Choosing N-representability conditions beyond P, Q and G: 10 electrons in 8 orbitals of the molecule N#CCl

The molecule CClN (SMILES N#CCl). It lies along z. Bond lengths in Å: N–C 1.14; C–Cl 1.61. We keep 10 electrons in 8 localized RHF/6-31G* orbitals, and freeze the other 20. Filled in the mean field: 1 = σ(C–Cl), 2 = s(Cl), 3 = sp(N), 4 = πx(N–C), 5 = πy(N–C). Empty: 6 = πx*(N–C), 7 = πy*(N–C), 8 = σ*(C–Cl).

H = Σ h_pq E_pq + ½ Σ (pq|rs)(E_pq E_rs − δ_qr E_ps), where E_pq = a_p†a_q + b_p†b_q, and a and b annihilate up and down electrons. Our bounds are for this finite model, defined by these rounded integrals, with h_pq = h_qp, (pq|rs) = (qp|rs) = (rs|pq) and all others zero. Repulsion integrals under 8 were replaced by their mean field. All energies are in millihartree.
h11 = −4409, h22 = −3542, h33 = −4037, h44 = −4075, h55 = −4075, h66 = −3779, h77 = −3779, h88 = −3365, h12 = −266, h13 = −4, h18 = −283, h23 = −12, h28 = 310, h38 = −38, h46 = −84, h57 = −84
(11|11) = 706, (11|22) = 402, (11|33) = 237, (11|44) = 365, (11|55) = 365, (11|66) = 406, (11|77) = 406, (11|88) = 600, (22|22) = 625, (22|33) = 155, (22|44) = 207, (22|55) = 207, (22|66) = 234, (22|77) = 234, (22|88) = 437, (33|33) = 764, (33|44) = 481, (33|55) = 481, (33|66) = 498, (33|77) = 498, (33|88) = 233, (44|44) = 538, (44|55) = 494, (44|66) = 528, (44|77) = 490, (44|88) = 353, (55|55) = 538, (55|66) = 490, (55|77) = 528, (55|88) = 353, (66|66) = 549, (66|77) = 506, (66|88) = 392, (77|77) = 549, (77|88) = 392, (88|88) = 569
(12|12) = 17, (14|14) = 16, (15|15) = 16, (16|16) = 25, (17|17) = 25, (18|18) = 135, (28|28) = 54, (34|34) = 39, (35|35) = 39, (36|36) = 58, (37|37) = 58, (45|45) = 22, (46|46) = 151, (47|47) = 15, (48|48) = 12, (56|56) = 15, (57|57) = 151, (58|58) = 12, (67|67) = 21, (68|68) = 26, (78|78) = 26
(11|12) = 32, (11|13) = 8, (11|18) = 39, (11|28) = −83, (11|38) = −15, (11|46) = −111, (11|57) = −111, (22|13) = 10, (22|18) = −97, (22|28) = 38, (22|38) = −16, (22|46) = −44, (22|57) = −44, (33|18) = 44, (33|28) = −22, (33|38) = 40, (33|46) = 166, (33|57) = 166, (44|18) = 87, (44|28) = −40, (44|38) = 15, (44|46) = 31, (44|57) = 28, (55|18) = 87, (55|28) = −40, (55|38) = 15, (55|46) = 28, (55|57) = 31, (66|18) = 96, (66|28) = −44, (66|38) = 15, (66|46) = 21, (66|57) = 19, (77|18) = 96, (77|28) = −44, (77|38) = 15, (77|46) = 19, (77|57) = 21, (88|12) = 15, (88|18) = 34, (88|28) = −51, (88|38) = −13, (88|46) = −102, (88|57) = −102
(12|18) = −21, (12|28) = −25, (14|16) = −19, (14|48) = 12, (14|68) = −19, (15|17) = −19, (15|58) = 12, (15|78) = −19, (16|36) = −10, (16|48) = −16, (16|68) = 24, (17|37) = −10, (17|58) = −16, (17|78) = 24, (18|28) = −13, (18|46) = −38, (18|57) = −38, (28|46) = 15, (28|57) = 15, (34|36) = 44, (35|37) = 44, (38|46) = 16, (38|57) = 16, (45|67) = 19, (46|57) = 121, (47|56) = 15, (48|68) = −17, (58|78) = −17

How cheaply can we bound the energy E of the lowest singlet to within 1.5? The variational 2-RDM (two-electron reduced density matrix) lower bound, or bootstrap, is a semidefinite program. Its unknowns are the one- and two-body moments (expectation values), and it minimizes ⟨H⟩ under conditions that the true state meets. The moments that it finds, the minimizer, need not be those of any state. They can be taken real, and averaged over spin rotations and the changes of orbitals' signs that leave H unchanged. We start with the sum rules ⟨N⟩ = 10, ⟨E_pq N⟩ = 10⟨E_pq⟩ and ⟨S²⟩ = 0, and with ⟨O†O⟩ ≥ 0 for every O that removes two electrons (the P condition), adds two (Q) or moves one (G). At each step we try further conditions, going on to larger ones, up to a limit, if none gains much. We shortlist them by their results, and from that list keep the cheapest that meets the target, or else the cheapest that gains at least two thirds as much as the best.

For orbital 1, say, α1 = a1†a1, β1 = b1†b1, α1′ = 1 − α1, n1 = E11, m1 = 2 − n1, S1 is its spin, and z1 and s1 project on zero and single occupation. A configuration lists the number of electrons in each orbital. The upper bound comes from a truncated configuration-interaction (CI) trial state, here multireference CISD (up to two electrons moved from 22222000 or 22211110), at −23922.59. Its main configurations, with their weights rounded down, are 22222000 93.3%, 22211110 2.1%, 22202200 1.4%, 22220020 1.4%, 02222002 0.47%, 22022200 0.14%. We build several such states with the help of full CI, which is affordable here, and pick one with a small error. Full CI also guides the search, by showing how much is left to gain. Numbers are computed in floating point unless they are called proved. Proved bounds are rounded outwards. Unproved energies and gains can be off by 1 in their last digit, as we round them so that they add up. Working uses the printed numbers, an expectation value given without working uses the unrounded moments, and a 0 may be a small number rounded.

Step 1. P, Q and G give −23930.88, which leaves a gap of 8.29. We show a few of the moments, rounded, in units of 10⁻⁴. We mostly pick ones that differ a lot from the trial state's, or that a test below depends on.
moment | meaning | trial state | minimizer
z1 | σ(C–Cl) empty | 51 | 79
m1n6 | holes in σ(C–Cl) times electrons in πx*(N–C) | 25 | 156
m1n8 | holes in σ(C–Cl) times electrons in σ*(C–Cl) | 237 | 344
n6n7 | electrons in πx*(N–C) times electrons in πy*(N–C) | 274 | 486
S1·S7 | spin correlation of σ(C–Cl) and πy*(N–C) | 2 | 11
E81² | a pair from σ(C–Cl) to σ*(C–Cl) | −1366 | −1645
E64E75 | electrons from πx(N–C) to πx*(N–C) and from πy(N–C) to πy*(N–C) | −2790 | −3045
Against the trial state, the minimizer changes the terms of H that move no electrons by +13.1. Among the others, it saves most on moving two electrons from πx(N–C) and πy(N–C) to πx*(N–C) and πy*(N–C) (−6.2), then a pair from σ(C–Cl) to σ*(C–Cl) (−3.8), then a pair from πx(N–C) to πx*(N–C) (−2.7).
With K = n6 + n7 + n8 electrons excited, ⟨K(K − 1)⟩/⟨K⟩ would be 1 for double excitations alone. It is 1.10 in the trial state and 1.55 in the minimizer, whose excitations come in larger bunches.

Erdahl's T1 condition is ⟨O†O + OO†⟩ ≥ 0 for any sum O of products of three annihilators. The three-body terms cancel. T2 is like T1, but for products of a creator followed by two annihilators. The negative eigenvalues of the whole T1 matrix, over spin orbitals, add up to −1159 in those units, with most weight on products of the orbitals 168 (14%), 178 (14%), 466 (4%) and 577 (4%). Those of T2 add up to −7106, led by 4†18 (3%), 5†18 (3%), 6†57 (3%) and 7†46 (3%).

To find the numbered tests, we scan thousands of simple inequalities at the minimizer, and pick a few that it breaks, favouring short ones with a large estimated gain. For contrast, we sometimes add one that it meets.

(1) X = β6 + β8 − α1′ − α2′ takes integer values, so X(X − 1) ≥ 0.
⟨½X(X − 1)⟩ = ⟨α1′ + α2′ + α1′α2′ − α1′β6 − α1′β8 − α2′β6 − α2′β8 + β6β8⟩ = 88 + 14 + 1 − 43 − 85 − 6 − 13 + 27 = −17, which is impossible. The trial state gives 8.8. Mixing in 17/25.8 ≈ 66% of the trial state would repair it, so alone it can close at most that much of the gap.

(2) The spin of πy*(N–C) can couple to σ(C–Cl) only while that holds one electron, and S1·S7 is −¾ in a singlet and ¼ in a triplet. So S1·S7 ≤ ¼ s1.
⟨¼ s1 − S1·S7⟩ = ¼(18) − 11 = −6.5, which is impossible. The trial state gives 7.7.

T2′ extends T2 by letting each of its two squares add its own single annihilators, on any of the same orbitals, to O. Braces limit O to some orbitals. Three sets in braces give the orbitals for each of O's three factors. Doublet or quartet limits O to that spin. We can ask that a few orbitals have a positive reduced density matrix, with only the electron numbers and spins that the other orbitals can complete. Its higher moments are new unknowns, shared with any other condition on those orbitals.
A condition's cost is its number of Lagrange multipliers: one for an equation or inequality, and r(r + 1)/2 for each spin block with r rows, which makes 6304 for P, Q and G. Its least eigenvalue is that of its matrix at the current minimizer, in the moments' units, with a row for each distinct product of operators. Its gain is the rise in the bound when we add it and solve again. A density matrix has a row for each allowed state. Higher moments are chosen to make the least eigenvalue as large as possible, even where kept conditions share them.
To search for good orbitals for a type of condition, we estimate the gains of many choices, solve with up to three of the most promising, and list the best. Other candidates may just take the orbitals of a numbered test. In all we solve with 13 conditions, and list 9.
condition | cost | least eigenvalue | gain
(1) alone | 1 | – | 0.06
density matrix of {1,7} | 15 | −3.5 | 0.01
(2) for every choice of orbitals | 56 | – | 0.05
quartet T1 on {1,2,5,6,7,8} | 210 | −11 | 0.09
T1 on {8}{6,7,8}{1,2,4,5} | 246 | −36 | 0.32
T2′ on {1,3,4,5}†{1}{6,7,8} | 819 | −23 | 0.90
T1 on {1,3,4,6,8} | 875 | −38 | 0.41
density matrix of {1,2,6,8} | 902 | −0.53 | 0.21
density matrix of {1,4,6,8} | 902 | −0.88 | 1.20
We keep T2′ on {1,3,4,5}†{1}{6,7,8}, and the gap falls to 7.39.

Step 2.
moment | meaning | trial state | minimizer
m1n8 | holes in σ(C–Cl) times electrons in σ*(C–Cl) | 237 | 321
m4n6 | holes in πx(N–C) times electrons in πx*(N–C) | 885 | 1037
n6n7 | electrons in πx*(N–C) times electrons in πy*(N–C) | 274 | 439
S6·S7 | spin correlation of πx*(N–C) and πy*(N–C) | −68 | −114
E64E75 | electrons from πx(N–C) to πx*(N–C) and from πy(N–C) to πy*(N–C) | −2790 | −3008
⟨K(K − 1)⟩/⟨K⟩ is 1.50, against 1.10 in the trial state.

The negative eigenvalues of T1 add up to −829, led by 466 (6%), 577 (6%), 168 (5%) and 178 (5%). Those of T2 add up to −5677, led by 6†57 (2%), 7†46 (2%), 8†68 (2%) and 8†78 (2%).

(3) This tests the amplitude for moving a pair from sp(N) to πx*(N–C) with the T1 operators u = a4a6b6, v = a1a6b8 and w = a3b3a4, writing (u,v) for ⟨u†v + vu†⟩.
(u,u) = ⟨α4α6β6 + α4′α6′β6′⟩ = ⟨α4′ − α4′α6 − α4′β6 + α6β6⟩ = 317 − 311 − 208 + 208 = 6
(v,v) = ⟨α1α6β8 + α1′α6′β8′⟩ = ⟨α1′ − α1′α6 − α1′β8 + α6β8⟩ = 88 − 26 − 79 + 32 = 15
(w,w) = ⟨α3β3α4 + α3′β3′α4′⟩ = ⟨1 − α3′ − β3′ − α4′ + α3′β3′ + α3′α4′ + β3′α4′⟩ = 10000 − 52 − 52 − 317 + 46 + 14 + 15 = 9654
(u,v) = ⟨a1†b8†b6a4⟩ = 10
(u,w) = ⟨a6†b6†b3a3⟩ = −453
(v,w) = 0
For O = 20u − 7v + w, (O,O) = 400(6) + 49(15) + 9654 − 280(10) + 40(−453) − 14(0) = −8131, which is impossible. The trial state gives 3424. So alone it can close at most 8131/11555 ≈ 70% of the gap.

(4) X = α1′ + α2′ + α3′ − α8 takes integer values, so X(X − 1) ≥ 0.
⟨½X(X − 1)⟩ = ⟨α8 + α1′α2′ + α1′α3′ − α1′α8 + α2′α3′ − α2′α8 − α3′α8⟩ = 102 + 0 + 8 − 81 + 2 − 17 − 21 = −7, which is impossible. The trial state gives 6.9.

We solve with 23 conditions, and list 12. From a long list like this one we also drop some at random, but never the best of all.
condition | cost | least eigenvalue | gain
(3) alone | 1 | – | 0.01
T1 on {1,4}{3,6}{3,6,8} | 157 | −21 | 0.02
quartet T1 on {1,2,3,4,6,8} | 210 | −3.6 | 0.01
T2′ on {3,4,6} | 606 | −8.6 | 0.04
density matrix of {1,4,6,8} | 902 | −0.65 | 0.59
density matrix of {1,2,3,8} | 902 | −0.37 | 0.79
density matrix of {4,5,6,7} | 902 | −1.2 | 0.94
T1 on {4,5}{6,7,8}{1,4,5,7,8} | 940 | −28 | 0.16
T2′ on {4,5,6,7}†{4,5}{6,7} | 956 | −29 | 0.43
T2 on {4,5,6,7,8}†{6,7}{1,4,5} | 2295 | −29 | 0.62
T1 on {1,3,4,5,6,7,8} | 6958 | −51 | 1.90
T2 on {1,4,5,6,7,8}†{6,7,8}{1,4,5,6,7} | 14874 | −41 | 1.79
We keep T1 on {1,3,4,5,6,7,8}, and the gap falls to 5.49.

Step 3.
moment | meaning | trial state | minimizer
m1n8 | holes in σ(C–Cl) times electrons in σ*(C–Cl) | 237 | 287
m3n8 | holes in sp(N) times electrons in σ*(C–Cl) | 8 | 88
n6n8 | electrons in πx*(N–C) times electrons in σ*(C–Cl) | 27 | 105
E21n8 | an electron from σ(C–Cl) to s(Cl), times electrons in σ*(C–Cl) | 75 | 115
E64E75 | electrons from πx(N–C) to πx*(N–C) and from πy(N–C) to πy*(N–C) | −2790 | −2993
⟨K(K − 1)⟩/⟨K⟩ is 1.33, against 1.10 in the trial state.

The negative eigenvalues of T1 add up to −208, led by 148 (12%), 158 (12%), 168 (7%) and 178 (7%). Those of T2 add up to −2528, led by 8†18 (3%), 8†68 (3%), 8†78 (3%) and 8†48 (3%).

(5) Let T = S1 + S2 + S3, the spin of σ(C–Cl), s(Cl) and sp(N), and X = s1 − s2 − s3. If just 1 is singly occupied, X = 1 and a spin is left over, so T² ≥ ¾. Otherwise X ≤ 0. So T² ≥ ¾X.
⟨T² − ¾X⟩ = ⟨(3/2) s2 + (3/2) s3 + 2 S1·S2 + 2 S1·S3 + 2 S2·S3⟩ = (3/2)(17) + (3/2)(6) + 2(−9) + 2(−2) + 2(−1) = 10.5, so it holds. The trial state gives 19.4.

(6) This tests the amplitude for moving an electron from σ(C–Cl) to s(Cl) with the T1 operators u = a1b1a8, v = b1a2a8, w = b1a3a8 and x = a5b5a8.
(u,u) = ⟨α1β1α8 + α1′β1′α8′⟩ = ⟨α8 + α1′β1′ − α1′α8 − β1′α8⟩ = 95 + 61 − 73 − 70 = 13
(v,v) = ⟨β1α2α8 + β1′α2′α8′⟩ = ⟨α8 + β1′α2′ − β1′α8 − α2′α8⟩ = 95 + 7 − 70 − 21 = 11
(w,w) = ⟨β1α3α8 + β1′α3′α8′⟩ = ⟨α8 + β1′α3′ − β1′α8 − α3′α8⟩ = 95 + 15 − 70 − 23 = 17
(x,x) = ⟨α5β5α8 + α5′β5′α8′⟩ = ⟨α8 + α5′β5′ − α5′α8 − β5′α8⟩ = 95 + 176 − 12 − 17 = 242
(u,v) = ⟨a2†a1β1′ − a2†a1α8⟩ = 18 − 30 = −12
(u,w) = ⟨a3†a1β1′ − a3†a1α8⟩ = −3 − 2 = −5
(u,x) = ⟨a5†b5†b1a1⟩ = 26
(v,w) = ⟨−a3†a2β1′ + a3†a2α8⟩ = −3 + (−2) = −5
(v,x) = ⟨−a5†b5†b1a2⟩ = 4
(w,x) = ⟨−a5†b5†b1a3⟩ = 11
For O = 9u + 8v + 4w − x, (O,O) = 81(13) + 64(11) + 16(17) + 242 + 144(−12) + 72(−5) − 18(26) + 64(−5) − 16(4) − 8(11) = −757, which is impossible. The trial state gives 936. So alone it can close at most 757/1693 ≈ 45% of the gap.

We solve with 13 conditions, and list 11.
condition | cost | least eigenvalue | gain
(6) alone | 1 | – | 0.07
(6) with any coefficients | 10 | −4.8 | 0.07
(5) for every choice of orbitals | 168 | – | 0.00
density matrix of {1,2,3,8} | 902 | −0.41 | 0.78
quartet T1 | 1596 | −1.6 | 0.02
T1 on {1,2,3,4,6,7,8} | 6958 | −13 | 0.51
T2′ on {1,2,3,4,7,8}†{4,6}{1,2,3,4,7,8} | 13839 | −23 | 0.64
T2 on {1,4,5,6,7,8}†{6,7,8}{1,4,5,6,7} | 14874 | −12 | 0.62
all of T1 | 15792 | −14 | 0.86
T2 on {1,3,5,7,8}†{1,2,5,7,8}{1,3,5,7,8} | 17385 | −20 | 0.68
T2′ on {1,3,4,5,7,8}†{1,4,6}{2,3,4,5,6,7,8} | 35776 | −22 | 1.40
We keep T2′ on {1,3,4,5,7,8}†{1,4,6}{2,3,4,5,6,7,8}, and the gap falls to 4.09.

Step 4.
moment | meaning | trial state | minimizer
n7 | electrons in πy*(N–C) | 600 | 655
m1m3 | holes in σ(C–Cl) times holes in sp(N) | 2 | 54
m3n8 | holes in sp(N) times electrons in σ*(C–Cl) | 8 | 67
E75² | a pair from πy(N–C) to πy*(N–C) | −2450 | −2570
E64E75 | electrons from πx(N–C) to πx*(N–C) and from πy(N–C) to πy*(N–C) | −2790 | −2904
Against the trial state, the minimizer changes the terms of H that move no electrons by +7.5. Among the others, it saves most on moving two electrons from πx(N–C) and πy(N–C) to πx*(N–C) and πy*(N–C) (−2.5), then a pair from πy(N–C) to πy*(N–C) (−1.8), then a pair from πx(N–C) to πx*(N–C) (−1.5).

The negative eigenvalues of T1 add up to −74, led by 188 (12%), 118 (12%), 158 (10%) and 168 (8%). Those of T2 add up to −1006, led by 8†18 (3%), 5†57 (3%), 7†57 (3%) and 7†18 (3%).

We solve with 8 conditions, and list 6.
condition | cost | least eigenvalue | gain
density matrix of {1,2,3,8} | 902 | −0.26 | 0.34
T1 on {1,2,3,4,5,6,8} | 6958 | −8.0 | 0.19
all of T1 | 15792 | −9.1 | 0.35
T2′ on {1,2,3,5,7,8}†{1,3,7,8}{1,2,3,5,7,8} | 24480 | −16 | 0.56
T2′ on {1,3,4,5,6,7,8} | 74781 | −27 | 1.91
T2′ on {1,2,3,4,5,7,8} | 74781 | −21 | 0.73
We keep T2′ on {1,3,4,5,6,7,8}, and the gap falls to 2.18.

Step 5.
moment | meaning | trial state | minimizer
n6 | electrons in πx*(N–C) | 600 | 628
n7 | electrons in πy*(N–C) | 600 | 628
n8 | electrons in σ*(C–Cl) | 166 | 188
E64² | a pair from πx(N–C) to πx*(N–C) | −2450 | −2531
E81² | a pair from σ(C–Cl) to σ*(C–Cl) | −1366 | −1462

The negative eigenvalues of T1 add up to −11, led by 268 (16%), 278 (16%), 188 (14%) and 168 (11%). Those of T2 add up to −84, led by 1†28 (7%), 1†18 (4%), 2†26 (3%) and 2†27 (3%).

condition | cost | least eigenvalue | gain
quartet T1 | 1596 | 1.3 | 0.00
all of T1 | 15792 | −1.4 | 0.03
T2′ on {2,3,4,5,6,7,8}†{1,3,4,5,8}{1,2,3,4,5,7,8} | 64816 | −2.1 | 0.19
T2′ on {1,2,3,4,5,7,8} | 74781 | −2.0 | 0.03
The last addition has cut the gain of all of T1 from 0.35 to 0.03. We keep T2′ on {2,3,4,5,6,7,8}†{1,3,4,5,8}{1,2,3,4,5,7,8}, and the gap falls to 1.99.

In one more step we solve with 5 conditions, but the one that we would keep narrows the gap by only 2%. We stop without it.

These five additions cost 183150, and fall short of the target. Leaving out each addition in turn would lose 0.00, 0.00, 0.00, 0.58 and 0.19. For comparison, P, Q and G would leave 4.68 with all of T1 at a cost of 15792, or 1.66 with all of T2′ at a cost of 164856.

For the conditions that we kept, the Lagrange multipliers write H as a constant plus terms with nonnegative expectation values (a sum-of-squares certificate, too long to print). Rounding them and the trial state, checking in exact arithmetic and rounding the result outwards proves −23924.59 ≤ E ≤ −23922.59.
Evaluating the certificate in the trial state shows where the remaining gap is, rounded so as to add up: 0.06 in P, 0.18 in Q, 0.56 in G, 0.51 in T2′ on {1,3,4,5,6,7,8} and 0.68 in T2′ on {2,3,4,5,6,7,8}†{1,3,4,5,8}{1,2,3,4,5,7,8}. The other conditions have under 0.01 each. Full CI gives −23923.53, so 0.94 of the gap is the trial state's own error.